Three-index conditions on a few orbitals: FPN, (7e, 6o)

The model geometry is Cs, with these bond lengths in Å: P–N 1.57; P–F 1.61. Angle: F–P–N 108°. H is the Coulomb Hamiltonian of 7 electrons in the 6 natural orbitals of a ²A′ CASSCF/cc-pVDZ solution, with 12 inner orbitals (10 a′, 2 a″) kept full. This finite model is defined by its integrals in double precision, and its lower bounds say nothing about the continuum.

Orbitals (Cs labels; main atomic weights):
1 (a′): mixed; P 3s 48%, P 3p 19%, N 2s 19%
2 (a′): σ(P–F); F 2p 66%, P 3p 25%
3 (a″): π(P–N); N 2p 57%, P 3p 40%
4 (a′): N 2p
5 (a″): π*(P–N); P 3p 55%, N 2p 42%
6 (a′): σ*(P–F); P 3p 48%, F 2p 13%, non-valence 21%

The determinant Φ with occupations |222100⟩ and unpaired spins up lies at −494.5689 hartree. E is H's lowest doublet eigenvalue, in millihartree (mEh) from there, and −E will be called the correlation energy. On which orbitals must T1 and T2′ be imposed to mend the DQG lower bound?

Energy bounds are rounded outwards (lower ones down, upper ones up). The gaps and percentages that follow come from the printed numbers.

⟨H⟩ is linear in the one- and two-electron density matrices (the moments), so its minimum under conditions that every state obeys is a lower bound, here certified in interval arithmetic. The minimizing moments are called the optimum. With annihilators a, occupations n = a†a and their total N, ⟨B†B⟩ ≥ 0 for any linear combination B of monomials aa (D), a†a† (Q) or a†a (G). For aaa (T1) or a†aa (T2), the three-electron terms cancel in ⟨B†B + BB†⟩ ≥ 0. T2′ is ⟨B†B + CC†⟩ ≥ 0, where C is of type a†aa and B adds single annihilators to it. With S_z = S = 1/2, the sum rules are ⟨X(N↑ − 4)⟩ = ⟨X(N↓ − 3)⟩ = ⟨XS₊⟩ = 0 for X = 1 or a†a.

Full CI (108 ²A′ functions) gives a state Ψ with the leading weights |222100⟩ 0.921, |220120⟩ 0.050, |221110⟩ 0.010, |202102⟩ 0.0070, |022120⟩ 0.0023, |121210⟩ 0.0019 and occupations 1.992, 1.980, 1.883, 1.003, 0.123, 0.020. Ψ proves E ≤ −64.5400 and is numerically exact, so a lower bound's gap to that is its own slack. DQG gives E ≥ −67.20 in 0.2 s, a gap of 2.66 mEh, or 4.1% of the correlation energy.

Restricted to k orbitals, T1 and T2′ are matrices with one row for each operator, or C(2k,3) + 2k C(2k,2) + 2k rows. The DQG optimum, with (uncertified) occupations 1.989, 1.977, 1.880, 1.005, 0.126, 0.022, violates them by over 10⁻⁵ on 6 of the 15 pairs, 19 of the 20 triples and 15 of the 15 quadruples of orbitals. An eigenvalue is the least value of a condition's mean square over B with coefficients of norm 1. Each line below adds the conditions on one of the most violated sets to DQG, or on all sets of a size at once, as separate matrices.
orbitals | rows | lowest eigenvalue | E ≥ | DQG gap closed
{4,6} | 32 | −0.0015 | −67.18 | 0.8%
{3,6} | 32 | −0.00091 | −67.20 | 0%
{2,4,6} | 116 | −0.0021 | −67.03 | 6.4%
{3,4,6} | 116 | −0.0021 | −67.16 | 1.5%
{4,5,6} | 116 | −0.0019 | −67.16 | 1.5%
{2,3,4,6} | 288 | −0.0046 | −66.96 | 9.0%
{1,2,4,6} | 288 | −0.0045 | −65.927 | 48%
{3,4,5,6} | 288 | −0.0044 | −66.90 | 11%
{2,3,5,6} | 288 | −0.0026 | −67.14 | 2.3%
all pairs | 480 | – | −67.15 | 1.9%
all triples | 2320 | – | −66.69 | 19%
all quadruples | 4320 | – | −65.761 | 54%

Now grow the best of those quadruples, 1 [mixed], 2 [σ(P–F)], 4 [N 2p] and 6 [σ*(P–F)], by adding each time the orbital that exposes the lowest eigenvalue. The DQG optimum violates T1 on the set. For B = a₆↓a₄↓a₂↓ (braces are anticommutators), {B†, B} = n₂↓n₄↓n₆↓ + (1−n₂↓)(1−n₄↓)(1−n₆↓) = 1 − n₂↓ − n₄↓ − n₆↓ + n₂↓n₄↓ + n₂↓n₆↓ + n₄↓n₆↓ has the mean 0.0004 in Ψ, but −0.0014 in that optimum.
The DQG optimum violates T2′ on the set. For B = a†₆↑a₆↓a₄↓, {B†, B} = n₄↓(1−n₆↑)n₆↓ + (1−n₄↓)n₆↑(1−n₆↓) = n₆↑ − n₄↓n₆↑ + n₄↓n₆↓ − n₆↑n₆↓ has the mean 0.0014 in Ψ, but −0.0015 in that optimum. With 288 rows on {1,2,4,6} (0.4 s), E ≥ −65.927: 48% of the DQG gap is closed.

Adding orbital 3 or 5 would expose an eigenvalue of −0.0029 or −0.0028, so 3 [π(P–N)] is next. The previous optimum violates T2′ on the enlarged set. Take B₁ = a†₆↓a₃↓a₂↓, B₂ = a†₃↓a₄↓a₂↓, B₃ = a†₃↑a₆↑a₁↓ and B₄ = a†₃↑a₆↑a₂↓, with {B₁†, B₂} = {B₁†, B₃} = {B₂†, B₃} = 0.
rounded mean of | Ψ | optimum
{B₁†, B₁} = n₂↓n₃↓(1−n₆↓) + (1−n₂↓)(1−n₃↓)n₆↓ = n₆↓ + n₂↓n₃↓ − n₂↓n₆↓ − n₃↓n₆↓ | 0.92823 | 0.93385
{B₂†, B₂} = n₂↓(1−n₃↓)n₄↓ + (1−n₂↓)n₃↓(1−n₄↓) | 0.01571 | 0.01301
{B₃†, B₃} = n₁↓(1−n₃↑)n₆↑ + (1−n₁↓)n₃↑(1−n₆↑) | 0.00407 | 0.00457
{B₄†, B₄} = n₂↓(1−n₃↑)n₆↑ + (1−n₂↓)n₃↑(1−n₆↑) | 0.00146 | 0.00067
{B₁†, B₄} = [n₂↓ + (1−n₂↓)]a†₃↑a†₃↓a₆↓a₆↑ = a†₃↑a†₃↓a₆↓a₆↑ | −0.00221 | −0.01120
{B₂†, B₄} = −[n₂↓ + (1−n₂↓)]a†₃↑a†₄↓a₆↑a₃↓ = −a†₃↑a†₄↓a₆↑a₃↓ | 0.00174 | 0.00191
{B₃†, B₄} = [(1−n₃↑)n₆↑ − n₃↑(1−n₆↑)]a†₁↓a₂↓ = −(n₃↑ − n₆↑)a†₁↓a₂↓ | −0.00141 | −0.00130
For B = B₁ − 8B₂ + 15B₃ + 53B₄, the last column gives ⟨B†B + BB†⟩ = 0.93385 + 64×0.01301 + 225×0.00457 + 2809×0.00067 − 106×0.01120 − 848×0.00191 − 1590×0.00130 = −0.19711, against 2.99888 in Ψ. With 580 rows on {1,2,3,4,6} (0.8 s), E ≥ −65.751: 54% of the DQG gap is closed.

Orbital 5 [π*(P–N)] comes last. The previous optimum violates T1 on the enlarged set. Take B₁ = a₅↑a₄↓a₂↑, B₂ = a₆↑a₃↓a₂↑ and B₃ = a₆↓a₅↑a₂↑.
rounded mean of | Ψ | optimum
{B₁†, B₁} = n₂↑n₄↓n₅↑ + (1−n₂↑)(1−n₄↓)(1−n₅↑) = 1 − n₂↑ − n₄↓ − n₅↑ + n₂↑n₄↓ + n₂↑n₅↑ + n₄↓n₅↑ | 0.01664 | 0.01641
{B₂†, B₂} = n₂↑n₃↓n₆↑ + (1−n₂↑)(1−n₃↓)(1−n₆↑) | 0.00177 | 0.00151
{B₃†, B₃} = n₂↑n₅↑n₆↓ + (1−n₂↑)(1−n₅↑)(1−n₆↓) | 0.00119 | 0.00106
{B₁†, B₂} = [n₂↑ + (1−n₂↑)]a†₄↓a†₅↑a₆↑a₃↓ = a†₄↓a†₅↑a₆↑a₃↓ | −0.00034 | −0.00191
{B₁†, B₃} = −[n₂↑n₅↑ − (1−n₂↑)(1−n₅↑)]a†₄↓a₆↓ = (1 − n₂↑ − n₅↑)a†₄↓a₆↓ | 0.00312 | 0.00275
{B₂†, B₃} = [n₂↑ + (1−n₂↑)]a†₃↓a†₆↑a₆↓a₅↑ = a†₃↓a†₆↑a₆↓a₅↑ | −0.00012 | 0.00104
For B = B₁ + 2B₂ − 3B₃, the last column gives ⟨B†B + BB†⟩ = 0.01641 + 4×0.00151 + 9×0.00106 − 4×0.00191 − 6×0.00275 − 12×0.00104 = −0.00463, against 0.01579 in Ψ.
The previous optimum violates T2′ on the enlarged set. Take B₁ = a†₄↑a₅↓a₄↓, B₂ = a†₆↑a₅↓a₄↓, B₃ = a†₅↑a₅↓a₃↓ and B₄ = a†₆↑a₆↓a₅↓.
rounded mean of | Ψ | optimum
{B₁†, B₁} = (1−n₄↑)n₄↓n₅↓ + n₄↑(1−n₄↓)(1−n₅↓) = n₄↑ − n₄↑n₄↓ − n₄↑n₅↓ + n₄↓n₅↓ | 0.9312 | 0.9300
{B₂†, B₂} = n₄↓n₅↓(1−n₆↑) + (1−n₄↓)(1−n₅↓)n₆↑ | 0.0094 | 0.0083
{B₃†, B₃} = n₃↓(1−n₅↑)n₅↓ + (1−n₃↓)n₅↑(1−n₅↓) | 0.0074 | 0.0076
{B₄†, B₄} = n₅↓(1−n₆↑)n₆↓ + (1−n₅↓)n₆↑(1−n₆↓) | 0.0019 | 0.0017
{B₁†, B₂} = −[n₄↓n₅↓ − (1−n₄↓)(1−n₅↓)]a†₆↑a₄↑ = (1 − n₄↓ − n₅↓)a†₆↑a₄↑ | 0.0007 | 0.0018
{B₁†, B₃} = −[n₅↓ + (1−n₅↓)]a†₄↓a†₅↑a₄↑a₃↓ = −a†₄↓a†₅↑a₄↑a₃↓ | −0.0807 | −0.0816
{B₁†, B₄} = −[n₅↓ + (1−n₅↓)]a†₄↓a†₆↑a₆↓a₄↑ = −a†₄↓a†₆↑a₆↓a₄↑ | 0.0002 | 0.0006
{B₂†, B₃} = −[n₅↓ + (1−n₅↓)]a†₄↓a†₅↑a₆↑a₃↓ = −a†₄↓a†₅↑a₆↑a₃↓ | 0.0003 | 0.0019
{B₂†, B₄} = −[n₅↓(1−n₆↑) − (1−n₅↓)n₆↑]a†₄↓a₆↓ = −(n₅↓ − n₆↑)a†₄↓a₆↓ | 0.0029 | 0.0026
{B₃†, B₄} = −[n₅↓ + (1−n₅↓)]a†₃↓a†₆↑a₆↓a₅↑ = −a†₃↓a†₆↑a₆↓a₅↑ | 0.0001 | −0.0010
For B = B₁ − 4B₂ + 9B₃ + 6B₄, the last column gives ⟨B†B + BB†⟩ = 0.9300 + 16×0.0083 + 81×0.0076 + 36×0.0017 − 8×0.0018 − 18×0.0816 + 12×0.0006 − 72×0.0019 − 48×0.0026 − 108×0.0010 = −0.1060, against 0.1436 in Ψ. With 1,024 rows on {1,2,3,4,5,6} (2.6 s), E ≥ −64.5678: 99% of the DQG gap is closed, and 0.0278 mEh (0.043% of the correlation energy) is left.

Leaving one orbital out loses part of the full gain, from DQG to T1 and T2′ on all orbitals:
orbital | occupation in Ψ | E ≥ | share of the full gain lost
1 [mixed] | 1.992 | −66.028 | 55%
2 [σ(P–F)] | 1.980 | −66.398 | 70%
3 [π(P–N)] | 1.883 | −65.746 | 45%
4 [N 2p] | 1.003 | −66.375 | 69%
5 [π*(P–N)] | 0.123 | −65.751 | 45%
6 [σ*(P–F)] | 0.020 | −66.472 | 72%

So 5 of the 6 orbitals, with 57% of the rows, bring 55% of what all 6 gain.